Bosons with three-body repulsion on the hyperkagome lattice at filling 1

Each site of the infinite hyperkagome lattice (corner-sharing triangles in three dimensions) holds any number of bosons, n = b†b. A site has 4 neighbours.
H = −Σ_⟨ij⟩ K_ij + Σ u_i, with K_ij = b_i†b_j + h.c. and u = −4n(n − 1) + 10n(n − 1)(n − 2).
Bound e, the lowest energy per site at mean density ⟨n⟩ = 1.

Bounds and percentage ranges are rounded outwards (lower ends down, upper ends up). Gaps and other percentages come from the printed numbers.

Anderson's bound writes H as a sum of overlapping cluster Hamiltonians h, each at least its lowest level. A chemical potential handles the density: replacing u by v = u + 4n shifts e by 4. Each h conserves N = Σ n, so small N can be diagonalized (levels at or near the minimum are rounded down, to certified floors). For the tail of large N, h is bounded by a sum of one-site floors, since ±K_ij ≤ n_i + n_j.
A bond has h = −K₁₂ + ¼(v₁ + v₂). On |1, 1⟩, |2, 0⟩ (symmetrized) it is [2, −2; −2, 0]. For N = 0…4 the lowest levels are 0, 0, −1.2361, −1.227, −0.87. For whole n the floor is 2.5n³ − 8.5n² + 6n ≥ 10n − 22 on each end, so h ≥ 10N − 44, which is at least 6 from N = 5 on. So e ≥ −4 + 2 × (−1.2361) ≥ −6.473.

For the star of bonds around a site, let h be 0.49u + 2.63n at the centre, plus the mean of 0.51u + 2.74n − 2K over its 4 neighbours. For N = 0…10 the lowest levels are 0, 0.263, −0.121, −0.174, −0.3163, −0.3165, −0.3167, −0.18, −0.016, 0.686, 1.681. For whole n the floor is 4.9n³ − 16.66n² + 12.39n ≥ 5n − 12.66 on the centre and 1.275n³ − 4.335n² + 3.245n ≥ 5n − 10.65 on each of 4 tips, so h ≥ 5N − 55.26, which is at least −0.26 from N = 11 on. The stars add up to H with u replaced by u + 5.37n, so e ≥ −5.37 − 0.3167 ≥ −5.687.

Trial states bound e from above. The best Gutzwiller product of one-site states that was found has probabilities P(0), P(1), … ≈ 0.339, 0.326, 0.331, 0.004, <0.001, … with |⟨b⟩| = 0.86. From its unrounded amplitudes, on-site energy −2.506 and hopping −2.957 give e ≤ −5.463. Products of clusters of 2 sites, holding 1/4 of the bonds, give −5.481. Those of 3 sites, holding 1/2 of the bonds, give −5.505.

In the table, a cluster's bonds first have equal weights within a class, each with its share of its ends. Then each u, n and bond gets its own weight. The chemical potential is optimized for every entry. Sectors up to the listed N are certified one by one, on symmetric states, which hold the lowest level by Perron–Frobenius. A double star is a bond and every bond that touches it. A star's rim is the bonds among its tips. 'With all neighbours' adds every adjacent site, and all bonds among them. Gaps from the reweighted bounds to −5.505 are relative to T = 2.99, the size of the hopping energy in the cluster product.
clusters | sites | N ≤ | states in the largest sector | e ≥ (equal) | e ≥ (reweighted) | gap | seconds
bonds | 2 | 24 | 13 | −6.473 | −6.473 | 32% | 0.03
triangles | 3 | 8 | 10 | −5.816 | −5.816 | 10% | 0.02
stars | 5 | 13 | 194 | −5.688 | −5.687 | 6.1% | 0.1
stars with their rims | 5 | 13 | 386 | −5.708 | −5.683 | 6.0% | 0.3
double stars | 7 | 17 | 16597 | −5.658 | −5.648 | 4.8% | 6
bonds with all neighbours | 7 | 17 | 16597 | −5.679 | −5.648 | 4.8% | 7

Once averaged over the lattice's symmetries, a state has the same ⟨n⟩, ⟨u⟩ and ⟨K⟩ throughout each class, and reweighting exploits that. The optimum of the equally weighted bonds with all neighbours has these uncertified averages:
part | averages | its best share of the class's u or K
α: 2 sites of degree 4 | ⟨n⟩ = 0.98, ⟨u⟩ = −2.42 | 0.60
β: 1 site of degree 2 | ⟨n⟩ = 1.00, ⟨u⟩ = −2.47 | 0.13
γ: 4 sites of degree 2 | ⟨n⟩ = 1.02, ⟨u⟩ = −2.55 | 0.27
1 bond α–α | ⟨K⟩ = 1.50 | 0.25
2 bonds α–β | ⟨K⟩ = 1.58 | 0.26
4 bonds α–γ | ⟨K⟩ = 1.58 | 0.47
2 bonds γ–γ | ⟨K⟩ = 1.71 | 0.02
After reweighting, ⟨u⟩ = −2.49 on sites and ⟨K⟩ = 1.58 on bonds. Leaving the weights of n, of u or of the bonds unoptimized gives −5.667, −5.665 or −5.679. With all weights free, also making equivalent sites agree on every P(n) up to n = 4 adds nothing visible. At the reweighted optimum (−5.648) the 7-site cluster has N = 7, and P(n) ≈ 0.335, 0.334, 0.327, 0.004, <0.001, … on a site of degree 4, against 0.339, 0.326, 0.331, 0.004, <0.001, … in the cluster product. Thus −5.648 ≤ e ≤ −5.505, and the Gutzwiller bound is too high by 1.4% to 6.2% of T.

With the hopping scaled by s, using reweighted stars with their rims:
s | e ≥ | Gutzwiller e ≤ | its largest |⟨b⟩|
1/4 | −4.069 | −3.999 | 0
1/2 | −4.364 | −4.185 | 0.67
3/4 | −4.941 | −4.760 | 0.81
5/4 | −6.515 | −6.226 | 0.89
3/2 | −7.377 | −7.026 | 0.90
2 | −9.156 | −8.692 | 0.92
As e is concave in s, the true hopping energy at s = 1 is at least (−9.156 + 5.505)/1 = −3.651 and at most (−5.505 + 4.364)/0.5 = −2.282.